How much do the electrons of U⁺ repel?

The uranium ion U⁺ has 91 electrons and a fixed nucleus, with H = Σᵢ(−½∇ᵢ² − 92/rᵢ) + W (continuum, nonrelativistic, atomic units), where W sums 1/rᵢⱼ over 4095 pairs. Bound ⟨W⟩ and ⟨Σ1/rᵢ⟩ in an exact ground state, of energy E.

Bounds are rounded outwards (lower ones down, upper ones up). The gap and percentages come from the printed numbers.

The Hartree–Fock determinant [Rn] 5f⁴ 6d ⁶L gives E ≤ −25664. So for any number t, a lower bound L on H + tW gives, in the ground state, t⟨W⟩ ≥ L − E ≥ L + 25664. Smearing the 91 electrons to Gaussians of width s lowers their repulsion, and their difference from a screening charge (charges q shaped like exp(−r²/a²)) has a positive Coulomb energy. Dropping that square gives Onsager's inequality W ≥ Σᵢu(rᵢ) − D, with u(r) = maxₛ[Σq erf(r/√(a² + s²))/r − 1/(√(2π)s)] and D = ΣΣqq′/√(π(a² + a′²)). That leaves independent electrons, whose lowest levels we add up. At t = 0, (q, a) = (4, 0.024), (15.4, 0.087), (38.5, 0.27), (31.6, 0.91) gives D ≤ 9954.63 (the unrounded sum of self-energies near 266, 1088, 2190, 438 and cross terms near 770, 641, 157, 2358, 601, 1446). At a few radii, with one term for each Gaussian and the smeared electron's self-energy last, adding the terms as rounded:

r | best s | u(r) | screened charge 92 − ru
0.01 | 0.012 | 161 + 197 + 161 + 39 − 33 = 525 | 86.8
0.03 | 0.017 | 113 + 189 + 160 + 39 − 23 = 478 | 77.7
0.1 | 0.035 | 40.0 + 133.7 + 152.7 + 39.0 − 11.4 = 354.0 | 56.6
0.3 | 0.083 | 13.3 + 51.3 + 111.3 + 37.7 − 4.8 = 208.8 | 29.4
1 | 0.30 | 4.00 + 15.40 + 38.48 + 27.18 − 1.33 = 83.73 | 8.3
3 | 1.2 | 1.33 + 5.13 + 12.83 + 10.48 − 0.33 = 29.44 | 3.7

Lower bounds on the filled levels of −½∇² − 92/r + u are 1s² −3722.42, 2s² −650.41, 2p⁶ −631.02, 3s² −165.56, 3p⁶ −155.67, 3d¹⁰ −136.77, 4s² −42.50, 4p⁶ −37.85, 4d¹⁰ −29.07, 4f¹⁴ −16.85, 5s² −9.67, 5p⁶ −7.82, 5d¹⁰ −4.54, 6s² −1.82, 6p⁶ −1.36, 5f⁵ −0.85, so E ≥ −16131.03 − 9954.63 ≥ −26086. That gap, 422 or 1.6% of the upper bound's size, gets divided by t, so t can't be small, while a large t distorts the atom.

The ground state's kinetic energy is |E| (virial theorem), so rescaling it gives the sharper 2|E| − t⟨W⟩ ≤ 2√(|E||L|). As |E| − √(|E||L|) grows with |E| here, 25664 may stand for |E|. The table shows both versions.

t | L | ⟨W⟩, plain | ⟨W⟩, rescaled
−1 | −39104 | ≤ 13440 | ≤ 12031
−0.7 | −34520 | ≤ 12652 | ≤ 11716
−0.5 | −31772 | ≤ 12216 | ≤ 11565
−0.3 | −29282 | ≤ 12060 | ≤ 11663
−0.2 | −28139 | ≤ 12375 | ≤ 12091
−0.15 | −27595 | ≤ 12874 | ≤ 12640
−0.07 | −26764 | ≤ 15715 | ≤ 15550
0.07 | −25457 | ≥ 2957 | ≥ 2963
0.15 | −24791 | ≥ 5820 | ≥ 5870
0.2 | −24404 | ≥ 6300 | ≥ 6379
0.3 | −23694 | ≥ 6566 | ≥ 6697
0.5 | −22487 | ≥ 6354 | ≥ 6563
0.7 | −21533 | ≥ 5901 | ≥ 6160

At t = −0.5, with u and D multiplied by 0.5, (q, a) = (2.4, 0.018), (9.7, 0.058), (31.7, 0.16), (47.2, 0.41) gives 0.5D ≤ 6923.92 (the unrounded sum of self-energies near 63.8, 324, 1253, 1084 and cross terms near 216, 267, 156, 1019, 624, 1918) and, per electron, the lower bounds 1s² −3930.86, 2s² −813.10, 2p⁶ −802.20, 3s² −284.23, 3p⁶ −278.04, 3d¹⁰ −266.19, 4s² −127.68, 4p⁶ −124.24, 4d¹⁰ −117.66, 4f¹⁴ −108.40, 5s² −69.37, 5p⁶ −67.50, 5d¹⁰ −63.97, 5f¹³ −59.16, so H + tW ≥ −24847.24 − 6923.92 ≥ −31772. Hence ⟨W⟩ ≤ 2(25664 − √(25664 × 31772))/(−0.5) ≤ 11565.

At t = 0.3, with u and D multiplied by 1.3, (q, a) = (4.6, 0.026), (16.8, 0.099), (35.5, 0.33), (15, 1.2) gives 1.3D ≤ 9367.87 (the unrounded sum of self-energies near 422, 1479, 1981, 97.2 and cross terms near 1108, 724, 84.3, 2539, 307, 628) and, per electron, the lower bounds 1s² −3644.65, 2s² −598.22, 2p⁶ −574.29, 3s² −135.42, 3p⁶ −124.01, 3d¹⁰ −102.38, 4s² −26.47, 4p⁶ −21.71, 4d¹⁰ −12.99, 5s² −3.38, 5p⁶ −1.97, 4f¹⁴ −1.66, 23 at the edge of the continuum −0.01, so H + tW ≥ −14325.33 − 9367.87 ≥ −23694. Hence ⟨W⟩ ≥ 2(25664 − √(25664 × 23694))/0.3 ≥ 6697.

So 6697 ≤ ⟨W⟩ ≤ 11565, around the determinant's 9567. The width is 51% of that value and 12 times the energy gap, and rescaling removed 11% of the plain interval. The virial theorem also gives 92⟨Σ1/rᵢ⟩ = ⟨W⟩ + 2|E|, so ⟨Σ1/rᵢ⟩ is between (6697 + 51328)/92 ≥ 630 and (11565 + 52172)/92 ≤ 693. The determinant has 2 × 91.4 + 2 × 21.7 + 6 × 21.7 + 2 × 8.6 + 6 × 8.5 + 10 × 8.5 + 2 × 3.9 + 6 × 3.8 + 10 × 3.6 + 14 × 3.4 + 2 × 1.8 + 6 × 1.7 + 10 × 1.5 + 4 × 1.0 + 2 × 0.7 + 6 × 0.6 + 1 × 0.4 ≈ 662, subshell by subshell. The ratio of repulsion to nuclear attraction, ⟨W⟩/(⟨W⟩ + 2|E|), lies between 0.113 and 0.184.